The mixture A₃B₂C in a two-dimensional trap, with Coulomb forces

Three bosons A of mass 1, two bosons B of mass 1 and one particle C of mass 6 move in ℝ², each with p²/2m + ½mx² (ħ = ω = 1). A pair at distance r has V = 0.5/r for AA, V = 1/r for AB, V = 1/r for AC, V = 2/r for BB and V = 2/r for BC. E is the ground-state energy.

Bounds, including those on the pairs' levels, are rounded outwards (lower ones down, upper ones up). The gap and its percentage come from the printed numbers.

The total mass is 3 + 2 + 6 = 11. Post's identity makes H − 1 a sum of pair terms ½wp² + ½kr² + V, with k = mm′/11 and w = (m + m′)²/(11mm′). Bazley's projection certifies their levels.
pair | number | k | w | √(wk) | first order | level ≥
AA | 3 | 1/11 | 4/11 | 0.1818 | 0.1818 + 0.6267 | 0.5774
AB | 6 | 1/11 | 4/11 | 0.1818 | 0.1818 + 1.2533 | 0.8293
AC | 3 | 6/11 | 49/66 | 0.6364 | 0.6364 + 1.6410 | 1.7541
BB | 1 | 1/11 | 4/11 | 0.1818 | 0.1818 + 2.5066 | 1.2266
BC | 2 | 6/11 | 49/66 | 0.6364 | 0.6364 + 3.2819 | 2.4850
So E ≥ 1 + 3 × 0.5774 + 6 × 0.8293 + 3 × 1.7541 + 1.2266 + 2 × 2.4850 = 19.1669.

The internal kinetic energy of A₃ and B₂ can be reshared, since any normalized mix of pᵢ − P/N, pⱼ − P′/N′ and two species' relative momentum is conjugate to r, with P and P′ their total momenta. A share s from N bosons of total mass M gives like pairs w = 4s/M, and n unlike pairs √w = Σ√(s(N − 1)²/Mn) + √((M + M′)²/11MM′n). A gives 0.27 (was 3/11) to AA, 0.2 (was 2/11) to AB and 0.53 (was 6/11) to AC; B gives 0.27 (was 3/11) to AB, 0.19 (was 2/11) to BB and 0.54 (was 6/11) to BC (0.92 s to optimize).
pair | w, rounded down | √(wk) | first order | level ≥
AA | 0.27 × 4/3 ≥ 0.36000 | 0.1809 | 0.1809 + 0.6282 | 0.5767
AB | [√(0.2 × 2/9) + √(0.27 × 1/12) + √(25/396)]² ≥ 0.37463 | 0.1845 | 0.1845 + 1.2440 | 0.8316
AC | [√(0.53 × 4/9) + √(3/22)]² ≥ 0.73036 | 0.6312 | 0.6312 + 1.6477 | 1.7501
BB | 0.19 × 2 ≥ 0.38000 | 0.1859 | 0.1859 + 2.4792 | 1.2300
BC | [√(0.54 × 1/4) + √(8/33)]² ≥ 0.73923 | 0.6350 | 0.6350 + 3.2855 | 2.4839
Now E ≥ 1 + 3 × 0.5767 + 6 × 0.8316 + 3 × 1.7501 + 1.2300 + 2 × 2.4839 = 19.1678.

From above take exp(−½Σar²), with a = 0.034 for AA, 0.0058 for AB, 0.29 for AC, −0.036 for BB and 0.26 for BC. A pair has ⟨r²⟩ = R and ⟨1/r⟩ = √(π/R), where R is its resistance in a network of conductances a. Modes within A have stiffness 3 × 0.034 + 2 × 0.0058 + 1 × 0.29 = 0.4036 and within B have stiffness 3 × 0.0058 − 2 × 0.036 + 1 × 0.26 = 0.2054. Energies are rounded up.
pair | R | (1/2)a(1/m + 1/m′) | (1/2)kR | ⟨V⟩ | all such pairs
AA | 2/0.4036 ≈ 4.955 | 0.0340 | 0.2253 | 0.3982 | 1.9725
AB | (2/3)/0.4036 + (1/2)/0.2054 + 1/0.36027 ≈ 6.8618 | 0.0058 | 0.3119 | 0.6767 | 5.9664
AC | (2/3)/0.4036 + 1/0.9026 ≈ 2.7597 | 0.1692 | 0.7527 | 1.0670 | 5.9667
BB | 2/0.2054 ≈ 9.737 | −0.0360 | 0.4426 | 1.1361 | 1.5427
BC | (1/2)/0.2054 + 1/0.5535 ≈ 4.241 | 0.1517 | 1.1567 | 1.7214 | 6.0596
With the centre of mass, E ≤ 22.5079.

So 19.1678 ≤ E ≤ 22.5079. The gap 3.3401 is 26% of the trial state's Σ|⟨V⟩| = 13.0, and resharing gained little. Gaussians of the unrounded widths overshoot the reshared levels by totals of 0.2494 for AA, 1.1058 for AB, 0.6058 for AC, 0.3682 for BB and 0.9627 for BC, leaving 0.0482 for the trial state's extra kinetic energy and rounding.

Scaling every V gives:
V for AB | A's share to AB | Post | reshared | upper
0.2/r | 0.16 | 9.805 | 9.805 | 10.195
4/r | 0.19 | 40.469 | 40.469 | 53.071